Lower bounds from smaller clusters, for a negative biexciton with hole mass 2 and electron mass 1 in a plane

Five point charges move in a continuous plane, with H = Σ pᵢ²/2mᵢ + Σᵢ<ⱼ qᵢqⱼ/rᵢⱼ and ħ = 1. Particles 1 to 5 have charges +1, +1, −1, −1, −1 and masses 2, 2, 1, 1, 1. E is the bottom of the spectrum, at zero total momentum. No exclusion principle is imposed, as if identical particles were bosons or all had different internal states. Labels such as 13 name groups of particles. Bound E by splitting H.

Bounds are rounded outwards (lower ones down, upper ones up). Gaps, and percentages of them, come from the printed numbers.

If H is split into pieces, E is at least the sum of their ground energies. An attraction −g/r with kinetic energy νk²/2, where the momentum k is conjugate to the separation, has the ground energy −2g²/ν. An isolated pair has ν = 1/mᵢ + 1/mⱼ:
attracting pairs | g | ν | energy alone
13, 14, 15, 23, 24, 25 | 1 | 1.5 | −4/3

Drop the repulsions (12, 34, 35, 45) and divide each particle's kinetic energy equally among its attractions. Rounded down, the pairs get ν₁₃ = ν₁₄ = ν₁₅ = ν₂₃ = ν₂₄ = ν₂₅ = 2/3, so E ≥ −2[6 × 1/(2/3)] = −18.000. Tuning the shares was found to gain under 1%.

At zero total momentum p₁ can be eliminated, and any combination Σcₙpₙ with cⱼ − cᵢ = 1 (and c₁ = 0) is conjugate to the separation of i and j. A semidefinite program picks
k₁₃ = 0.413p₂ + p₃ + 0.284p₄ + 0.284p₅, ν₁₃ = 0.973
k₁₄ = 0.413p₂ + 0.284p₃ + p₄ + 0.284p₅, ν₁₄ = 0.973
k₁₅ = 0.413p₂ + 0.284p₃ + 0.284p₄ + p₅, ν₁₅ = 0.973
k₂₃ = −0.413p₂ + 0.587p₃ − 0.13p₄ − 0.13p₅, ν₂₃ = 0.973
k₂₄ = −0.413p₂ − 0.13p₃ + 0.587p₄ − 0.13p₅, ν₂₄ = 0.973
k₂₅ = −0.413p₂ − 0.13p₃ − 0.13p₄ + 0.587p₅, ν₂₅ = 0.973
To three decimals, Σνk² is 0.996p₂² + 1.498p₃² + 1.498p₄² + 1.498p₅² + 0.997p₂·p₃ + 0.997p₂·p₄ + 0.997p₂·p₅ + 0.998p₃·p₄ + 0.998p₃·p₅ + 0.998p₄·p₅, and twice the kinetic energy is p₂² + 1.5p₃² + 1.5p₄² + 1.5p₅² + p₂·p₃ + p₂·p₄ + p₂·p₅ + p₃·p₄ + p₃·p₅ + p₄·p₅. Unrounded, the latter minus the former is positive semidefinite. So E ≥ −2[6 × 1/0.973] ≥ −12.333.

A triple can also keep part of a repulsion. Each takes a positive part of the kinetic form, which fixes its three ν (rounded here, with their shares of the isolated values; the rest of each is spent in triples that lack that pair). Its energy is at least inf (hφ)/φ for its Hamiltonian h and any φ > 0 (Barta). Here log φ is a polynomial of 255 terms in compactified distances, and Bernstein expansions verify the infimum. With optimized shares:
134 (and likewise 135, 145, 234, 235, 245): potential −0.375/r₁₃ − 0.375/r₁₄ + 0.5/r₃₄, with ν₁₃ = 0.4390 (29%), ν₁₄ = 0.4390 (29%), ν₃₄ = 0.1175 (5.9%). Its pair 13 alone would have −0.6407, and the triple is above −0.6487.
123 (and likewise 124, 125): potential −0.25/r₁₃ − 0.25/r₂₃ + (1/3)/r₁₂, with ν₁₃ = 0.3613 (24%), ν₂₃ = 0.3613 (24%), ν₁₂ = 0.0102 (1.0%). Its pair 13 alone would have −0.3460, and the triple is above −0.3735.
So E ≥ −6 × 0.6487 − 3 × 0.3735 ≥ −5.013.

From above, 300 correlated Gaussians give E ≤ −3.309, in ball arithmetic. Relative to that energy:
pieces | E ≥ | gap | seconds
pairs, equal shares | −18.000 | 444% | –
pairs, mixed momenta | −12.333 | 273% | 0.02
triples | −5.013 | 51% | 44
Thus −5.013 ≤ E ≤ −3.309, from the row for triples. Triples close 81% of the gap that pairs leave.

The rest is uncertified. The triples' own trial energies add up to −4.959, so up to about 3.2% of their gap comes from bounding them, and the rest from the splitting. With the repulsions dropped, the best triples would give about −11.6. In the Gaussian state the repulsion is 1.24 (12) and 2.94 (34, 35, 45), or 46% of the pairs' gap of 9.024. Each triple's mean in that state exceeds its bound. The last column is the loss, relative to |E|, of the best splitting without that triple and its copies.
triple | mean | excess, over all copies | loss without it
134 (×6) | −0.4404 | 1.2498 | 110%
123 (×3) | −0.2224 | 0.4533 | 38%

The relaxations' optimal ⟨1/r⟩, beside the Gaussian state's:
pairs | coupling | pairs' optimum | triples' optimum | Gaussians
12 | +1 | dropped | 0.84 | 1.24
13, 14, 15, 23, 24, 25 | −1 | 4.11 | 2.0 | 1.80
34, 35, 45 | +1 | dropped | 0.50 | 0.981